Testing seven moments of two qubits

X, Y, Z are Pauli matrices. Does any state have these means?
  (a) ⟨X₁⟩ = −0.8, ⟨X₂⟩ = 1, ⟨Z₁⟩ = 0.6, ⟨X₁X₂⟩ = −0.8, ⟨X₁Z₂⟩ = 0, ⟨Y₁Y₂⟩ = 0, ⟨Z₁X₂⟩ = 0.6
  (b) ⟨X₁⟩ = 0.3, ⟨X₂⟩ = 0, ⟨Z₁⟩ = 0, ⟨X₁X₂⟩ = −0.6, ⟨X₁Z₂⟩ = 0.8, ⟨Y₁Y₂⟩ = 1, ⟨Z₁X₂⟩ = 0.8
  (c) ⟨X₁⟩ = −0.1, ⟨X₂⟩ = −0.1, ⟨Z₁⟩ = 0, ⟨X₁X₂⟩ = −0.6, ⟨X₁Z₂⟩ = 0.8, ⟨Y₁Y₂⟩ = 1, ⟨Z₁X₂⟩ = 0.8
  (d) ⟨X₁⟩ = −0.6, ⟨X₂⟩ = 1, ⟨Z₁⟩ = −0.8, ⟨X₁X₂⟩ = −0.6, ⟨X₁Z₂⟩ = 0, ⟨Y₁Y₂⟩ = 0, ⟨Z₁X₂⟩ = −0.8

(a) For A = x₁ + x₂·X₁ + x₃·X₁X₂ + x₄·iY₁X₂ + x₅·iZ₁Y₂ with real x, every state has ⟨A†A⟩ = xᵀMx ≥ 0. Here Mᵢⱼ is the real part of ⟨Oᵢ†Oⱼ⟩, for the operators O in A:
  M₁₁ = 1; M₁₂ = ⟨X₁⟩; M₁₃ = ⟨X₁X₂⟩; M₁₄ = 0; M₁₅ = 0
  M₂₂ = 1; M₂₃ = ⟨X₂⟩; M₂₄ = −⟨Z₁X₂⟩; M₂₅ = ⟨Y₁Y₂⟩
  M₃₃ = 1; M₃₄ = −⟨Z₁⟩; M₃₅ = 0
  M₄₄ = 1; M₄₅ = −⟨X₁Z₂⟩
  M₅₅ = 1
With the given numbers, M = [[1, −0.8, −0.8, 0, 0], [−0.8, 1, 1, −0.6, 0], [−0.8, 1, 1, −0.6, 0], [0, −0.6, −0.6, 1, 0], [0, 0, 0, 0, 1]]. No principal 2 × 2 minor is negative. Completing squares,
  5xᵀMx = 5x₅² + (1/5)(5x₁ − 4x₂ − 4x₃)² + (1/5)(3x₂ + 3x₃ − 5x₄)².

No square has a negative coefficient, which proves nothing by itself. But the means are those of 2|↑↑⟩ + 2|↑↓⟩ − |↓↑⟩ − |↓↓⟩ (with Z = 1 on ↑), of squared norm 10.

(b) With the given numbers, M = [[1, 0.3, −0.6, 0, 0], [0.3, 1, 0, −0.8, 1], [−0.6, 0, 1, 0, 0], [0, −0.8, 0, 1, −0.8], [0, 1, 0, −0.8, 1]]. Completing squares,
  10xᵀMx = (2/5)(−3x₁ + 5x₃)² + (1/160)(32x₁ + 15x₂)² + (2/5)(−4x₂ + 5x₄ − 4x₅)² + (18/5)(x₂ + x₅)² − (45/32)x₂².

The squared forms are independent, so a negative coefficient makes xᵀMx negative for some x, and no state has these means. For example, A = 1 − 2X₁ + 2iZ₁Y₂ demands 9 − 4⟨X₁⟩ − 8⟨Y₁Y₂⟩ ≥ 0, but 9 − 4·0.3 − 8 = −0.2.

(c) With the given numbers, M = [[1, −0.1, −0.6, 0, 0], [−0.1, 1, −0.1, −0.8, 1], [−0.6, −0.1, 1, 0, 0], [0, −0.8, 0, 1, −0.8], [0, 1, 0, −0.8, 1]]. Completing squares,
  10xᵀMx = (2/5)(−4x₂ + 5x₄ − 4x₅)² + (18/5)(x₂ + x₅)² + (1/10)(10x₁ − x₂ − 6x₃)² + (2/5)(−x₂ + 4x₃)² − (1/2)x₂².

No state has these means: A = 1 + 3X₁ + X₁X₂ − 3iZ₁Y₂ demands 20 + 6⟨X₁⟩ + 2⟨X₁X₂⟩ + 6⟨X₂⟩ − 18⟨Y₁Y₂⟩ ≥ 0, but 20 + 6·(−0.1) + 2·(−0.6) + 6·(−0.1) − 18 = −0.4.

(d) With the given numbers, M = [[1, −0.6, −0.6, 0, 0], [−0.6, 1, 1, 0.8, 0], [−0.6, 1, 1, 0.8, 0], [0, 0.8, 0.8, 1, 0], [0, 0, 0, 0, 1]]. Completing squares,
  5xᵀMx = 5x₅² + (1/5)(5x₁ − 3x₂ − 3x₃)² + (1/5)(4x₂ + 4x₃ + 5x₄)².

The means pass, and are those of |↑↑⟩ + |↑↓⟩ − 3|↓↑⟩ − 3|↓↓⟩, of squared norm 20.